Young-diagram inequalities for an SU(4) strip with three sites, one square and one pendant site per cell

For each n ∈ ℤ, the sites aₙ, bₙ and cₙ have four states (colours), P swaps two sites, and

H = Σₙ [P(aₙ, bₙ) + P(aₙ, cₙ) + P(cₙ, aₙ₊₂) + P(aₙ, aₙ₊₁)].

Bound the ground-state energy per cell, e, in exact rationals.

Bounds are rounded outwards (lower ones down, upper ones up). The gap and percentages come from the printed bounds.

Averaged over n, let x = ⟨P(aₙ, bₙ)⟩, y = ⟨P(aₙ, cₙ) + P(cₙ, aₙ₊₂)⟩/2 and z = ⟨P(aₙ, aₙ₊₁)⟩, so that e = x + 2y + z. A block here is two groups of sites, with one coupling inside each and one between them. The sum P(A) of all swaps in a group equals Σ(column − row) over the boxes of its Young diagram, which has at most four rows and is written by row lengths. The swaps across are P(A; B) = P(A ∪ B) − P(A) − P(B), and α⊗β → γ gives the diagrams of A, B and A ∪ B. A block's lowest level, averaged over its images under the lattice's symmetries, is a linear inequality on the means, and a linear program combines these.

Single bonds give x ≥ −1, y ≥ −1 and z ≥ −1, so e ≥ −1 − 2 − 1 = −4. Such blocks of three or four gain nothing in x, y and z alone.

Blocks of five sites:
- P(c₁, a₂, b₃, c₃; a₃) is least for [211]⊗[1] → [2111], at −5 + 2 = −3, so x + 2y + z ≥ −3 (the last optimum had −4).
Then e = (x + 2y + z) ≥ −3. An optimal point is x = −1/2, y = −1, z = −1/2. Such blocks of six gain nothing in x, y and z alone.

Bring in the uncoupled p = ⟨P(bₙ, cₙ) + P(cₙ, bₙ₊₂)⟩/2 and q = ⟨P(cₙ, cₙ₊₂)⟩, which must cancel in the end:
- P(c₁, a₂, b₃, c₃, a₄; a₃) is least for [221]⊗[1] → [2211], at −5 + 2 = −3, tied with [311]⊗[1] → [3111], so x + 2y + 2z ≥ −3 (was −7/2).
- 3P(c₁, b₃, c₃; a₃) − P(c₁, b₃, c₃) is least for [111]⊗[1] → [1111], at 3(−6 + 3) − (−3) = −6, tied with [21]⊗[1] → [211] and [3]⊗[1] → [31], so 3x + 6y − 2p − q ≥ −6.
- P(a₁, b₁, a₃, b₃, c₃; c₁) is least for [221]⊗[1] → [2211], at −5 + 2 = −3, tied with [311]⊗[1] → [3111], so 2y + 2p + q ≥ −3.
Then e = (1/8)x + (1/2)(x + 2y + 2z) + (1/8)(3x + 6y − 2p − q) + (1/8)(2y + 2p + q) ≥ −1/8 − 3/2 − 3/4 − 3/8 = −11/4 = −2.75. An optimal point is x = −1, y = −3/4, z = −1/4, p = −1/2, q = −1/2.

All two-group blocks of up to six among nine consecutive sites (ordered a₁, b₁, c₁, a₂, …), with 18 unknowns, stay at −11/4. The uncoupled p and q were picked with hindsight, by trying subsets of the means in this program's certificate.

From above, take products of antisymmetrized blocks. A swap is −1 inside one, and between blocks its mean is the chance of equal colours. Periods of 1, 2, 3 and 4 cells were searched.
- Single sites, repeated every two cells: give colour 1 to a₁, b₂, c₂ and colour 2 to b₁, c₁, a₂. Then x = 0, y = 0 and z = 0, so e ≤ 0.
- Pairs, repeated every two cells: antisymmetrize a₁b₁ in colours {1, 2} and a₂b₂ in colours {3, 4}; give colour 1 to c₂ and colour 3 to c₁. Then x = −1, y = 0 and z = 0, so e ≤ −1.
- Up to four sites, repeated every four cells: antisymmetrize a₁b₁a₂b₂ in a singlet, c₁a₃b₃c₃ in a singlet and c₂a₄b₄c₄ in a singlet. Then x = −1, y = (4×1/4 − 4×1)/8 = −3/8 and z = (−1 + 3×1/4)/4 = −1/16, so e ≤ −29/16 = −1.8125.

Numerically, weighted clusters of 8 sites certify e ≥ −2.773 (0.7 s for the best cluster tried), and a matrix-product state of bond dimension 32 certifies e ≤ −2.085 (9 s). The gap between the rational bounds −11/4 and −29/16 is 0.938, about 30% of the best upper bound's depth below the infinite-temperature energy of 1.

The matrix-product state has x = −0.890, y = −0.557, z = −0.081, p = −0.455 and q = −0.065 (uncertified).

With coupling J on the z bonds, e = x + 2y + Jz. Leaving out the uncoupled pairs, the inequalities above give:

J | optimal x, y, z | e ≥
0 to 2 | −1, −1, 0 | −3
2 to 4 | −1, 0, −1 | −1 − J